Entropy of a five-colour plaquette model on the square lattice

Each site of the infinite square lattice has one of the colours a, b, c, d, e. Counting the distinct colours in it, each 2×2 block has Boltzmann weight 1 with three colours or four colours; and is otherwise forbidden. Bound κ = lim Z^(1/N), where Z sums these weights on a rectangle of N sites with free boundaries. The entropy per site is ln κ.

Bounds are rounded outwards (lower ones down, upper ones up). Gaps and percentages come from the printed numbers.

Let λₙ and μₙ be the growth factors of Z per row on an open strip and on a cylinder, with rows of n sites. Building Z column by column instead uses a matrix S that is symmetric, because the weights are mirror symmetric. Rayleigh's principle for S, with half of a strip as trial vector, gives κ^(n−m) ≥ λₙ/λₘ for odd m < n, and tr Sⁿ gives κⁿ ≤ μₙ for even n (Calkin–Wilf).

Each growth factor is the top eigenvalue of a transfer matrix T. Rows equivalent under spatial symmetry or any permutation of the states form one class. Entry (i, j) sums the weights of all rows of class j that can follow one of class i. Rows that are forbidden, or that nothing can follow, are left out.

Strip of 1, on a alone: λ₁ = 5.
Strip of 2, on aa, ab: T = [0 12; 3 18], so λ₂ = 9 + 3√13 ≈ 19.817. Closing it changes nothing, so μ₂ = λ₂.
Strip of 3, on aaa, aab, aba, abc: T = [0 0 12 24; 0 9 12 33; 3 24 18 48; 2 22 16 49] maps (25, 35, 57, 55) to (2004, 2814, 4581, 4427), so 2004/25 ≤ λ₃ ≤ 4427/55. Numerically, λ₃ ≈ 80.446.
Cylinder of 3, on aaa, aab, abc: T = [0 0 24; 0 18 30; 2 30 44] has the characteristic factor x³ − 62x² − 156x + 864, so μ₃ ≈ 64.220.
Strip of 4, on aaaa, aaab, aaba, aabb, aabc, abab, abac, abba, abbc, abca, abcd: T = [0 0 0 0 0 12 48 0 0 24 24; 0 0 9 0 18 12 57 0 0 24 42; 0 9 9 0 18 12 66 9 27 30 54; 0 0 0 0 0 6 42 6 21 18 42; 0 6 6 0 21 10 61 8 25 29 62; 3 24 24 6 60 18 96 12 36 42 84; 2 19 22 7 61 16 92 11 33 44 86; 0 0 18 6 48 12 66 0 0 30 60; 0 0 18 7 50 12 66 0 0 31 60; 2 16 20 6 58 14 88 10 31 44 88; 1 14 18 7 62 14 86 10 30 44 91] maps (12, 17, 23, 14, 23, 38, 37, 24, 24, 36, 36) to (3960, 5562, 7560, 4590, 7428, 12384, 12102, 7740, 7836, 11698, 11722), so 7740/24 ≤ λ₄ ≤ 3960/12. Numerically, λ₄ ≈ 325.83.
Cylinder of 4, on aaaa, aaab, aabb, aabc, abab, abac, abcd: T = [0 0 0 0 12 48 24; 0 9 0 36 12 57 36; 0 0 6 36 6 42 36; 0 12 6 65 10 58 56; 3 48 12 120 18 96 72; 2 38 14 116 16 87 76; 1 24 12 112 12 76 85] maps (7, 11, 9, 14, 24, 23, 21) to (1896, 2958, 2424, 3846, 6489, 6163, 5768), so 6163/23 ≤ μ₄ ≤ 3846/14. Numerically, μ₄ ≈ 271.80.

Each eigenvalue lies between a Rayleigh quotient and the largest ratio (Tv)ᵢ/vᵢ of a positive vector (Collatz–Wielandt), and what follows uses those enclosures unrounded, or the exact values. The table takes the best m, and gives the least gap so far in ln κ over the entropy, Δ ≈ 1.40 per site. The time at n = 5 includes finding μ₅.
n | m | κ ≥ | κ ≤ | gap/Δ | time
2 | 1 | 3.9633 | 4.4516 | 8.3% | <0.01 s
3 | 1 | 4.0111 | – | 7.4% | <0.01 s
4 | 3 | 4.0502 | 4.0604 | 0.18% | 0.02 s
5 | 3 | 4.0506 | – | 0.17% | 0.08 s
6 | 5 | 4.05105 | 4.05146 | 0.0072% | 0.4 s
7 | 5 | 4.05106 | – | 0.0071% | 0.4 s
8 | 7 | 4.051064 | 4.051086 | 0.00039% | 16 s

Parity matters here: λ₃/λ₂ = 4.0595 exceeds κ and μ₃^(1/3) = 4.005 is below κ.

Altogether 1.3989795 ≤ ln κ ≤ 1.3989850. Averaging each interaction independently, like Pauling, gives κ ≈ 5 × 96/125 = 3.8400, whose logarithm lies 3.8% of Δ below the lower bound.